Rydberg blockade on a 21-site patch of the triangular lattice, at detuning Δ = 4

21 atoms sit on a triangular grid of spacing 1 (dots are empty):
   .   .   1
 .   2   3
   4   5   6
 7   8   9
  10  11  12
13  14  15
  16  17  18
 .  19  20
   .   .  21
A radius of 1.3 blockades 42 pairs. No such pair may be doubly excited. In units of half the Rabi frequency, H = −Σ σˣᵢ − Δk on the allowed configurations, where k counts excited atoms and Δ = 4. Bound the lowest energy E₀.

Bounds, including those on Hψ/ψ, ⟨k⟩ and the cliques' levels, are rounded outwards (lower ones down, upper ones up). Widths come from the printed bounds.

Keeping the blockade only inside the cliques {1,3}, {2,4,5}, {6}, {7,8,10}, {9,11,12}, {13,14,16}, {15,17,18}, {19}, {20,21} enlarges the space, which can only lower the energy. Each clique is then a superatom whose drive grows as √size, with lowest level −(4 + √(16 + 4×3))/2 > −4.646, −(4 + √(16 + 4×2))/2 > −4.45 and −(4 + √(16 + 4×1))/2 > −4.237, so E₀ ≥ −5×4.646 − 2×4.45 − 2×4.237 = −40.604.

Off-diagonal elements are ≤ 0, so E₀ ≥ min Hψ/ψ for any ψ > 0 (Barta). The N(k) configurations with k excitations leave at most F(k) atoms free to be excited. Take ψ = 1.8ᵏ. Then Hψ/ψ (last column) is lowest for an excited set that leaves the most free:
k | N | such a set | its free atoms | F | −k/1.8 − 4k − 1.8F ≥
0 | 1 | {} | {1…21} | 21 | −37.8
1 | 21 | {1} | {2,4…21} | 19 | −38.76
2 | 168 | {1,21} | {2,4…19} | 17 | −39.72
3 | 660 | {1,2,6} | {7,8,10…21} | 14 | −38.87
4 | 1385 | {1,2,6,21} | {7,8,10…19} | 12 | −39.83
5 | 1597 | {1,2,6,7,21} | {11…19} | 9 | −38.98
6 | 1012 | {1,2,6,12,18,21} | {7,8,10,13,14,16,19} | 7 | −39.94
7 | 348 | {1,2,6,12,18,19,21} | {7,8,10,13,14} | 5 | −40.89
8 | 61 | {1,2,6,7,12,18,19,21} | {13,14} | 2 | −40.05
9 | 5 | {1,2,6,7,11,13,18,19,21} | {} | 0 | −41
So this ψ gives E₀ ≥ −41.00. From above, ψ = 5.7ᵏ weights the rows by N×32.49ᵏ, mostly k = 7 (4.6%), k = 8 (25.9%) and k = 9 (69.1%). The unrounded weights give ⟨k⟩ ≥ 8.636, so E₀ ≤ −(4 + 2/5.7)⟨k⟩ ≤ −37.57.

Now let ψ be any function of k. Barta gives E₀ ≥ −40.51 if every ratio r(k) = ψ(k+1)/ψ(k) has F(k)r(k) ≤ 40.51 − 4k − k/r(k−1). Rounding each down:
  r(0) = 40.51/21 → 1.929
  r(1) = (40.51 − 4 − 1/1.929)/19 → 1.894
  r(2) = (40.51 − 8 − 2/1.894)/17 → 1.85
  r(3) = (40.51 − 12 − 3/1.85)/14 → 1.92
  r(4) = (40.51 − 16 − 4/1.92)/12 → 1.868
  r(5) = (40.51 − 20 − 5/1.868)/9 → 1.981
  r(6) = (40.51 − 24 − 6/1.981)/7 → 1.925
  r(7) = (40.51 − 28 − 7/1.925)/5 → 1.774
  r(8) = (40.51 − 32 − 8/1.774)/2 → 2
and finally 40.51 − 36 − 9/2 ≈ 0.010 ≥ 0. This is a tridiagonal eigenproblem with squared off-diagonals (k+1)F(k) = 21, 38, 51, 56, 60, 54, 49, 40, 18. Rayleigh's upper bound replaces F(k) by its mean (k+1)N(k+1)/N(k), giving 21, 2²×168/21 ≈ 32.0, 3²×660/168 ≈ 35.4, 4²×1385/660 ≈ 33.6, 5²×1597/1385 ≈ 28.8, 6²×1012/1597 ≈ 22.8, 7²×348/1012 ≈ 16.8, 8²×61/348 ≈ 11.2, 9²×5/61 ≈ 6.64.

Or each excited atom brings its own factor:
atoms | neighbours | factor | true occupation ≈
1, 21 | 1: {3} | 3.62 | 0.95
2, 19 | 2: {3,4,5} | 3.53 | 0.95
6, 18 | 6: {3,5,9} | 3.53 | 0.95
7, 13 | 7: {4,8,10} | 2.1 | 0.55
12 | 12: {9,11,15} | 2.23 | 0.86
3, 20 | 3: {1,2,5,6} | 0.66 | <0.0001
4, 16 | 4: {2,5,7,8} | 0.64 | 0.0002
9, 15 | 9: {5,6,8,11,12} | 0.64 | 0.0001
10 | 10: {7,8,11,13,14} | 0.55 | 0.0003
5, 17 | 5: {2,3,4,6,8,9} | 0.22 | 0.0001
8, 14 | 8: {4,5,7,9,10,11} | 2.1 | 0.36
11 | 11: {8,9,10,12,14,15} | 2.22 | 0.07
Of the 5258 configurations, none is worse than the first of these three:
  {3,4,9,10,15,16,20} excited, none free: −28 − 2/0.66 − 4/0.64 − 1/0.55 ≥ −39.099
  {1,2,6,7,11,13,18,19,21} excited, none free: −36 − 2/3.62 − 4/3.53 − 2/2.1 − 1/2.22 ≥ −39.089
  {1,2,6,7,13,18,19,21} excited, {11,12} free: −32 − 2/3.62 − 4/3.53 − 2/2.1 − 2.22 − 2.23 ≥ −39.089
So E₀ ≥ −39.099, against −41.00 with one factor.

Barta's and Rayleigh's bounds, each optimized separately, with parameters counted after symmetry and widths relative to the 2.5907 that driving provably gains below −36:
  ψ(k), from the two tridiagonal eigenvalues (9 parameters): [−40.5053, −37.5776], 113%
  a factor per excited atom (12 parameters): [−39.0871, −38.5760], 20%
  × a function of k (20 parameters, 0.1 s): [−38.8490, −38.5760], 11%
  × a factor per free atom (31 parameters, 0.5 s): [−38.6353, −38.5892], 1.8%
  × pair factors at distance 2 in the blockade graph (57 parameters, 5 s): [−38.6041, −38.5898], 0.55%
  eigenvector (all 5258 configurations): [−38.5908, −38.5907]

Eigenvectors also give E₀ ≥ −36.4903 at Δ = 3.75 and −40.7061 at 4.25. By concavity in Δ, the ground state's ⟨k⟩ lies between 4(38.5907 − 36.4903) = 8.4016 and 4(40.7061 − 38.5907) = 8.4616. So a measurement finds one of the 5 maximum independent sets with probability ≥ ⟨k⟩ − 8 ≥ 0.4016 (numerically 0.56).